9 repelling beads joined by 10 springs

Classical beads a to i move in a plane. Each of the springs ab, bc, cd, cf, ci, de, ef, eg, ei, gh has the energy r²/2, and each of the 36 pairs of beads adds 1/r, r being their distance. Springs can cross. Enclose the lowest energy E₀.

Bounds are rounded outwards (lower ones down, upper ones up), the best c down, and energies in other dimensions up. Unless stated otherwise, gaps come from the printed bounds.

For any w > 0, 1/r ≥ m(w) − wr²/2 with m = (3/2)w^(1/3), and equality at w = 1/r³. Giving each pair a weight w leaves Σ m(w) plus a quadratic form in the positions, with the matrix Ω = L − L(w), where L is the springs' graph Laplacian and L(w) that of the weights. So Ω ⪰ 0 proves E₀ ≥ Σ m(w).

Equal weights. The degrees are 1, 2, 4, 2, 4, 2, 2, 1, 2, and det(λ − L) = λ(λ − 2)²(λ³ − 7λ² + 12λ − 3)(λ³ − 9λ² + 20λ − 9). Its lowest nonzero root, 0.3004, must cover the eigenvalue 9w of L(w), so w = 0.03337 (rounded down) and E₀ ≥ 17.38.

Paths. There are 10, 12, 8, 3, 2, 1 pairs at graph distances D = 1, 2, 3, 4, 5, 6. Try w = c/D³. By Cauchy–Schwarz a pair's r² is at most D times the sum of r² along a shortest path, so it loads each spring there by c/D², shared equally among such paths. The loads, divided by c, are
bc eg: 1 + 4/4 + 4/9 + 2/16 + 2/25 + 1/36 = 2.6772
cd cf ci de ef ei: 1 + (7/3)/4 + (5/3)/9 + 1/16 + (2/3)/25 + (1/3)/36 = 1.8669
ab gh: 1 + 1/4 + 3/9 + 1/16 + 1/25 + 1/36 = 1.7136
Loads up to 1 keep Ω ⪰ 0, so c ≈ 0.3735. The unrounded c gives m ≈ 1.0803, 0.5401, 0.3601, 0.2701, 0.2161, 0.1800 and E₀ ≥ 21.58. Testing Ω directly allows c = 0.4824, for 23.50.

Free weights. E is convex in the Gram matrix of the beads, so its minimum in 8 dimensions is easy to find, and its unrounded distances give the best w, here rounded down.
pairs | D | r | w | m | r in 2D
ab gh | 1 | 1.176 | 0.614 | 1.2749 | 1.17
bc eg | 1 | 1.495 | 0.299 | 1.0030 | 1.48
cd cf ci de ef ei | 1 | 1.261 | 0.498 | 1.1890 | 0.99–1.42
ac eh | 2 | 2.671 | 0.0524 | 0.5613 | 2.65
bd bf bi dg fg gi | 2 | 2.554 | 0.06 | 0.5872 | 2.47–2.67
ce | 2 | 1.804 | 0.17 | 0.8309 | 1.98
df di fi | 2 | 1.527 | 0.28 | 0.9813 | 1.02–2.05
ad af ai dh fh hi | 3 | 3.680 | 0.02 | 0.4072 | 3.64–3.78
be cg | 3 | 3.299 | 0.0278 | 0.4544 | 3.46
ae ch | 4 | 4.475 | 0.0111 | 0.3346 | 4.63
bg | 4 | 4.794 | 0.00907 | 0.3128 | 4.93
ag bh | 5 | 5.970 | 0.00469 | 0.2511 | 6.11
ah | 6 | 7.146 | 0.00274 | 0.2099 | 7.28
Ω has the diagonal 0.255, 0.865, 1.946, 0.284, 1.946, 0.284, 0.865, 0.255, 0.284, and exact elimination finds only the positive pivots 0.255, 0.281, 0.561, 0.09, 0.203, 0.006, 0.06, 0.001. So E₀ ≥ 25.15. Weights of 14 digits (<0.01 s) give 25.17, and with the best of 150 descents in 2D,
25.17 ≤ E₀ ≤ 25.78.

Relative to the upper bound, the gap is 33% with equal weights, 16% with paths, 8.8% with the best c and 2.4% with free weights. The relaxed optimum spans 3 dimensions (numerically), with Σx² = 38.7, 1.17, 1.17 along its principal axes. The trial has Σx² = 40.6, 2.10. Of the gap, from unrounded values, 1.1% is the quadratic form Ω, and the tangents lose 98.9%, led by the rows of df (62.3%), cd (33.5%) and ce (1.2%). The best energies found in 1D (28.40) and in 3D (25.18) obey the same bound.